The critical coupling of a finite-range well in three dimensions

(a) A particle in three dimensions has H = p² − λv, with ħ = 1, v = 1/r + 2 for r < 1 and v = 0 beyond. Enclose the coupling λ₁ above which it has a negative level.
(b) As in (a), with v = 1/r + 3 in place of 1/r + 2.

Bounds are rounded outwards (lower ones down, upper ones up), and β is rounded up. Gaps and percentages come from the rounded numbers as printed.

(a) The lowest state f is radial. Here ∇²f = f″ + 2f′/r, with weight r². At zero energy f ∝ 1/r outside, so f′(1) = −f(1). Let G invert f ↦ −∇²f; here Grⁿ = (n + 3 − rⁿ⁺²)/((n + 2)(n + 3)). Then 1/λ₁ is the top eigenvalue of the positive Birman–Schwinger operator K = Gv. The trace of K is (Gv)(0) = 1 + 1 = 2, so λ₁ ≥ 1/2 = 0.5.

For f > 0 and g = Kf, −∇²g = vf, so Barta's inequality and the Rayleigh quotient of g give inf f/g ≤ λ₁ ≤ ∫vfg/∫vg². Integrals use ∫rⁿ = 1/(n + 3) with the weight.

With f = 1, vf = 1/r + 2 and g = (1/6)h, where h = 12 − 3r − 2r².
  (12 − 3r − 2r²)(f/g − 1/2) = 3r/2 + r² ≥ 0
  ∫vfh = 6 + 7 − 2 − 4/5 = 51/5
  ∫vh² = 72 + 72 − 183/4 − 66/5 + 14/3 + 8/7 = 38161/420
So λ₁ ≥ 1/2 = 0.5 and λ₁ ≤ 6·(51/5)/(38161/420) = 25704/38161 < 0.6736.

By the trace, K's other eigenvalues are at most 2 − 38161/25704 ≤ 0.52 = β. This f has ∫vf² = 1/2 + 2/3 = 7/6, and Temple's inequality for K gives λ₁ ≥ (∫vfg − β∫vf²)/(∫vg² − β∫vfg) = (17/10 − 0.52·(7/6))/(38161/15120 − 0.52·(17/10)) > 0.6667.

So 0.6667 ≤ λ₁ ≤ 0.6736, a gap of 1.0% of λ₁ itself. Numerically (uncertified) λ₁ ≈ 0.67169. On the same scale the lower bounds 0.5000, 0.5000 and 0.6667 miss it by 26%, 26% and 0.74%, and the upper by 0.28%.

(b) The trace of K is (Gv)(0) = 1 + 3/2 = 5/2, so λ₁ ≥ 2/5 = 0.4.

With f = 1, vf = 1/r + 3 and g = (1/2)h, where h = 5 − r − r².
  (5 − r − r²)(f/g − 2/5) = 2r/5 + 2r²/5 ≥ 0
  ∫vfh = 5/2 + 14/3 − 1 − 3/5 = 167/30
  ∫vh² = 25/2 + 65/3 − 39/4 − 5 + 7/6 + 3/7 = 1765/84
So λ₁ ≥ 2/5 = 0.4 and λ₁ ≤ 2·(167/30)/(1765/84) = 4676/8825 < 0.5299.

By the trace, K's other eigenvalues are at most 5/2 − 8825/4676 ≤ 0.62 = β. This f has ∫vf² = 1/2 + 1 = 3/2, and Temple's inequality for K gives λ₁ ≥ (∫vfg − β∫vf²)/(∫vg² − β∫vfg) = (167/60 − 0.62·(3/2))/(1765/336 − 0.62·(167/60)) > 0.5254.

So 0.5254 ≤ λ₁ ≤ 0.5299, a gap of 0.85% of λ₁ itself. Numerically (uncertified) λ₁ ≈ 0.52860. On the same scale the lower bounds 0.4000, 0.4000 and 0.5254 miss it by 24%, 24% and 0.61%, and the upper by 0.25%.